Pairing of 38 active spin-½ atoms in shells of a 2:1 prolate trap: quasi-spin bounds

Above four frozen levels, the model keeps four levels at ε = 0, 1, 2, 3 (in model units), with room for 6, 6, 10, 10 time-reversed pairs. Of the 38 spin-½ atoms, two in level 2 stay unpaired (seniority 2), and their fixed energy 2 is left out. With p_j pairs in level j, and S₊ = Σ S_j₊ creating a pair in any state,
H = 2 p₂ + 4 p₃ + 6 p₄ − G S₊S₋, G = 0.05.
Bound the lowest energy E in this sector.

Bounds are rounded outwards (lower ones down, upper ones up), and the terms that go into them to the safe side. Gaps come from the printed numbers, unless stated otherwise.

Blocking leaves Ω = 6, 4, 10, 10 places for 18 pairs. The levels are quasi-spins 3, 2, 5, 5, with S_j₊S_j₋ = p_j(Ω_j − p_j + 1). The Fermi sea p = (6, 4, 8, 0) gives E ≤ 40 − 0.05·(6·1 + 4·1 + 8·3) = 38.3. The total quasi-spin is ≤ 15, so its Casimir gives S₊S₋ ≤ 18·13 = 234 and E ≥ 40 − 0.05·234 = 28.3. The state φ that attains 234 fills each level to 3/5, and has energy (3/5)·108 − 11.7 ≤ 53.100.

Schur complement. The state φ draws 18 of 30 places without replacement, so its energy variance is (18·12/29)·[536/30 − (108/30)²] ≤ 36.5463. Orthogonal to φ the quasi-spin is ≤ 14, so S₊S₋ ≤ 17·12 and H ≥ 40 − 0.05·204 = 29.8. The lower root of (53.1 − E)(29.8 − E) = 36.5463 gives E ≥ 28.324.

Two-level pieces. Write H as a sum of three pieces, each with one step of the spectrum and a share of G, so that E is at least the sum of their minima. With q pairs above level k, a piece is tridiagonal in q, for two quasi-spins that Perron–Frobenius makes maximal.
k | piece | quasi-spins | q | lowest ≥
1 | 2 q − 0.0005 S₊S₋ | 3, 12 | 12 to 18 | 23.9188
2 | 2 q − 0.0075 S₊S₋ | 5, 10 | 8 to 18 | 15.1132
3 | 2 q − 0.042 S₊S₋ | 10, 5 | 0 to 10 | −3.2420
Piece 1 has diagonal (23.919, 25.917, 27.917, 29.919, 31.923, 33.929, 35.937) and off-diagonal −0.0005·(√936, √1540, √1800, √1728, √1360, √756). Shifted by −23.9188, its pivots are 0.000200, 0.828, 4.00, 6.00, 8.00, 10.0, 12 > 0.
Summing all three, E ≥ 35.790.

Barta. No off-diagonal element of H is positive, so E is at least the least local energy Hψ/ψ of any ψ > 0. With the amplitude Π x_j^p_j on each placement of the 18 pairs, Hψ/ψ = Σ 2ε_j p_j − G[18 + (Σ p_j/x_j)(Σ (Ω_j − p_j) x_j)]. For x = 1, 0.696, 0.384, 0.106, the five lowest of the 272 fillings p and the highest are
(0, 0, 8, 10): 92 − 0.05·(18 + 115.173·9.552) ≥ 36.093
(6, 2, 0, 10): 64 − 0.05·(18 + 103.2132·5.232) ≥ 36.099
(6, 4, 8, 0): 40 − 0.05·(18 + 32.5805·1.828) ≥ 36.122
(6, 1, 1, 10): 66 − 0.05·(18 + 104.3806·5.544) ≥ 36.165
(6, 0, 2, 10): 68 − 0.05·(18 + 105.548·5.856) ≥ 36.195
(0, 4, 10, 4): 72 − 0.05·(18 + 69.5247·6.636) ≥ 48.031
So E ≥ 36.093.

Cauchy–Schwarz. Here the hole ordering S₊S₋ = S₋S₊ + 6 does better. With weights w = 0.062, 0.071, 0.49, 0.377 of sum 1, S₋S₊ ≤ Σ S_j₋S_j₊/w_j, so H ≥ Σ f_j(p_j) − 0.3 with convex f_j:
f₁ = −(0.05/0.062)(p + 1)(6 − p), increments −3.226, −1.613, 0, 1.613, 3.226, 4.839
f₂ = 2 p − (0.05/0.071)(p + 1)(4 − p), increments 0.592, 2.000, 3.408, 4.817
f₃ = 4 p − (0.05/0.49)(p + 1)(10 − p), increments 3.184, 3.388, 3.592, 3.796, …, 5.020
f₄ = 6 p − (0.05/0.377)(p + 1)(10 − p), increments 4.939, 5.204, 5.469, 5.735, …, 7.326
The 18 smallest increments end at 4.817 (next: 4.839) and give p = (5, 4, 9, 0), so E ≥ −4.8388 + 8 + 34.9795 − 1.3263 − 0.3 ≥ 36.514.

The projected BCS state (S₁₊ + 0.57 S₂₊ + 0.17 S₃₊ + 0.025 S₄₊)¹⁸|blocked⟩/18! has a squared norm of about 4.78×10⁻¹³, the t¹⁸ coefficient of (1 + t)⁶ (1 + 0.3249 t)⁴ (1 + 0.0289 t)¹⁰ (1 + 0.000625 t)¹⁰. It has ⟨p⟩ ≈ 5.95, 3.90, 7.64, 0.506 and, from unrounded values, Σ 2ε_j⟨p_j⟩ ≤ 41.40315 and ⟨S₊S₋⟩ ≥ 78.96283, so E ≤ 41.40315 − 0.05·78.96283 ≤ 37.4551. Barta's least and greatest local energies Hψ/ψ for a converged ψ > 0 (272 components, 20 ms) give 37.4289 ≤ E ≤ 37.4290, with ⟨p⟩ ≈ 5.95, 3.91, 7.62, 0.525. That upper bound is a gain of 0.871 on the sea, of which this projected state misses 3.0%.

The column G = 0.05 gives the gap from each lower bound above to 37.4290, as a share of that gain. The other two use their own gains, and retuned, unrounded bounds.
method | G = 0.0125 | G = 0.05 | G = 0.2 | time
Casimir | 6957% | 1048% | 92% | <1 ms
Schur | 9891% | 1045% | 71% | <1 ms
two-level pieces | 747% | 188% | 11% | 60 ms
Barta | 465% | 153% | 8.7% | 50 ms
Cauchy–Schwarz | 929% | 105% | 28% | 80 ms